The saturation field of a spin-½ Heisenberg strip with one site, two triangles and two squares per cell

Each site n ∈ ℤ has a spin Sₙ of length ½ (ħ = 1), and

H = H₀ − h Sᶻ_total, with H₀ = Σₙ [1.5 (Sₙ·Sₙ₊₁ + Sₙ·Sₙ₊₂) − Sₙ·Sₙ₊₄].

Bracket h_sat, the least h at which the polarized state is a ground state.

Bounds are rounded outwards (lower ones down, upper ones up), but values after ≈ are rounded to the nearest.

The polarized state has ⟨H₀⟩ = 2 × 1.5 × 1/4 − 1/4 = 0.5 per site. A magnon (one spin lowered by a step) of momentum k costs h + T(k), with T(k) = −2 + 1.5 cos k + 1.5 cos 2k − cos 4k.

With u = cos k, h + T = h − 8u⁴ + 11u² + 1.5u − 4.5. This is h at k = 0 and h − 3 at k = π. Over all k, the largest root in h occurs at k ≈ 0.522π. Below it a magnon lowers the energy, so h_sat ≥ h₁ ≈ 4.55131.

For each spin let ν = ½ − Sᶻ and β = S⁺. Then, summing the quadratic form over sites, H = const + β†(h + T)β + V, with

V = Σₙ [1.5 (νₙνₙ₊₁ + νₙνₙ₊₂) − νₙνₙ₊₄].

Magnons attract through νₙνₙ₊₄, so h₁ might not suffice.

From above, H is the sum of the translates of

K = (3/8) (S₁·S₂ + S₂·S₃ + S₃·S₄ + S₄·S₅) + (1/2) (S₁·S₃ + S₂·S₄ + S₃·S₅) − S₁·S₅ − h[(1/5) (Sᶻ₁ + Sᶻ₂ + Sᶻ₃ + Sᶻ₄ + Sᶻ₅)],

whose polarized state lies below all its states with 1, 2, 3 and 4 magnons beyond h ≈ 5.517, 4.116, 2.744 and 1.379 respectively (no larger number needs more than the highest of these), so h_sat ≤ 5.517. Adding to K the best terms that cancel between translates gives 4.55132.

So 4.55131 ≤ h_sat ≤ 4.55132, which is within 0.00001 of h₁. The upper bound comes from K with the best terms added, by a separate certificate that is not printed.

With coupling g on Sₙ·Sₙ₊₄, the cluster S₁…S₇ confirms each h₁ as h_sat to 0.00001:

g | h₁ | reached at
−0.25 | 4.6136 | k ≈ 0.549π
−0.5 | 4.5809 | k ≈ 0.535π
−1.5 | 4.5376 | k ≈ 0.516π
−2 | (71 + 66√11)/64 ≈ 4.5296 | k ≈ 0.513π
−3 | 4.5208 | k ≈ 0.509π